Magnetization steps of spins 1/2 on a 12-site fragment of the triangular lattice

All 12 sites have spin s = 1/2. H = Σ J Sᵢ·Sⱼ over 15 bonds:
J = 1 on 1–2, 1–7, 1–8, 2–3, 2–8, 3–9, 4–10, 5–6, 5–11, 5–12, 6–7, 6–12, 7–8, 10–11, 11–12
Bound the lowest energy E(S) of each total spin. With M the total Sᶻ, which M are provably the ground state's in H − hM?

Bounds on E(S) are rounded outwards (lower ones down, upper ones up), and the largest ε is rounded up. Gaps, steps and percentages come from the printed numbers.

The polarized state has E(6) = 15×0.25 = 3.75. A magnon Σ uᵢS⁻ᵢ lowers this by ε if εuᵢ = Σⱼ J sⱼ(uᵢ − uⱼ). Here Σⱼ J sⱼ is 1.5 on {1,2,5,6,7,8,11,12}, 1 on {3,10} and 0.5 on {4,9}, which leads to ε(ε − 1)(ε − 3/2)(ε − 2)²(ε² − (5/2)ε + 1/2)(ε⁵ − 6ε⁴ + (49/4)ε³ − (39/4)ε² + (5/2)ε − 1/8) = 0. The largest ε is just under 2.5301. Magnons are bosons whose hard cores and SᶻSᶻ repulsion (J > 0) only raise the energy, so E(6 − k) ≥ 3.75 − 2.5301k, and ε is the saturation field.

For S = 3, split H − 2.2M into solvable pieces, whose minima add up to a lower bound. S(A) sums the spins on the sites A, and a ⊗ b → c gives the sizes of two spins and of their sum. M′ is a piece's own M:
  0.6 S₂·S₃ − 0.6M′ is least at 1/2 ⊗ 1/2 → 0: 0.6×(−0.75) − 0.6×0 = −0.45; likewise S₁₀·S₁₁
  S₃·S₉ − M′ is least at 1/2 ⊗ 1/2 → 0: −0.75 − 1×0 = −0.75; likewise S₄·S₁₀
  S₆·S₇ − 0.9M′ is least at 1/2 ⊗ 1/2 → 0: −0.75 − 0.9×0 = −0.75
  0.2 S₂·S(1,3) − 0.3M′ is least at 1/2 ⊗ 1 → 1/2: 0.2×(−1) − 0.3×(1/2) = −0.35; likewise S₂·S(3,8), S₁₁·S(5,10) and S₁₁·S(10,12)
  0.2 S(1,2,8)² − 0.6M′ is least at spin 1/2: 0.2×0.75 − 0.6×(1/2) = −0.15; likewise S(5,11,12)²
  0.3 S(1,7,8)² − 0.9M′ is least at spin 1/2: 0.3×0.75 − 0.9×(1/2) = −0.225; likewise S(5,6,12)²
  0.4 S(1,8)·S(2,7) − 0.4M′ is least at 1 ⊗ 1 → 0: 0.4×(−2) − 0.4×0 = −0.8; likewise S(5,12)·S(6,11)
Bonds in several pieces get their full J: 2×0.4 + 0.2 = 1 on 1–2; 0.6 + 0.4 = 1 on 1–7, 1–8; 0.6 + 2×0.2 = 1 on 2–3 (and bonds equivalent by symmetry). The pieces' fields total 0.9 + 0.6 + 0.4 + 0.3 = 2.2 on 1, 5, 8, 12; 2×0.6 + 0.4 + 2×0.3 = 2.2 on 2, 11; 1 + 0.6 + 2×0.3 = 2.2 on 3, 10; 1 on 4, 9; 2×0.9 + 0.4 = 2.2 on 6, 7. The field missing on single spins costs at most 2×1.2×(1/2) = 1.2. Subtract the squares' s(s+1) terms, 2.25. The sum is −2×0.45 − 2×0.75 − 0.75 − 4×0.35 − 2×0.15 − 2×0.225 − 2×0.8 − 1.2 − 2.25 = −10.35, so at M = S, E(S) ≥ −10.35 + 2.2S.

A moment bound minimizes ⟨H⟩ requiring only ⟨O†O⟩ ≥ 0 for spin polynomials O of a given degree (at degree 3, scalars and vectors on connected sites), and that S² acts as S(S+1) in the moments used. From degree 2 it also uses two facts about a sector's lowest state: ⟨[H, Sᵢ·Sⱼ×Sₖ]⟩ = 0, and ⟨[O, [H, O]]⟩ ≥ 0 for O = Σ c Sᵢ·Sⱼ. At S = 3 the sizes are 26 (<0.1 s), 430 (0.4 s) and 620 (0.5 s) moments. Certified bounds on E(S), with the pieces retuned for each S:
S | multiplets | magnons ≥ | pieces ≥ | degree 1 ≥ | degree 2 ≥ | degree 3 ≥ | trial ≤
5 | 11 | 1.219 | 1.125 | −3.737 | 1.215 | 1.219 | 1.220
4 | 54 | −1.311 | −1.500 | −5.371 | −1.064 | −1.023 | −1.015
3 | 154 | −3.841 | −3.743 | −6.596 | −2.874 | −2.823 | −2.803
2 | 275 | −6.371 | −5.334 | −7.457 | −4.025 | −3.937 | −3.888
1 | 297 | −8.901 | −5.584 | −7.995 | −4.797 | −4.703 | −4.656
0 | 132 | −11.431 | −5.750 | −8.251 | −5.292 | −5.292 | −5.290

Relative to the spectrum's width, about 3.75 + 5.29 = 9.04, the worst gaps to the trial energies are 68% for magnons (at S = 0), 16% for pieces (at S = 2), 55% for degree 1 (at S = 5), 1.6% for degree 2 (at S = 1) and 0.54% for degree 3 (at S = 2).

M = S is lowest wherever its trial energy − hS is below the lower bound − hS′ of every other spin S′. That proves these steps below saturation:
  M = 0 between h = 0 and −4.703 + 5.29 = 0.587
  M = 1 between h = −4.656 + 5.292 = 0.636 and −3.937 + 4.656 = 0.719
  M = 2 between h = −3.888 + 4.703 = 0.815 and −2.823 + 3.888 = 1.065
  M = 3 between h = −2.803 + 3.937 = 1.134 and −1.023 + 2.803 = 1.78
  M = 4 between h = −1.015 + 2.823 = 1.808 and 1.219 + 1.015 = 2.234
  M = 5 between h = 1.22 + 1.023 = 2.243 and 3.75 − 1.22 = 2.53
The widest of these, at 1/2 of the full M, spans 26% of the saturation field.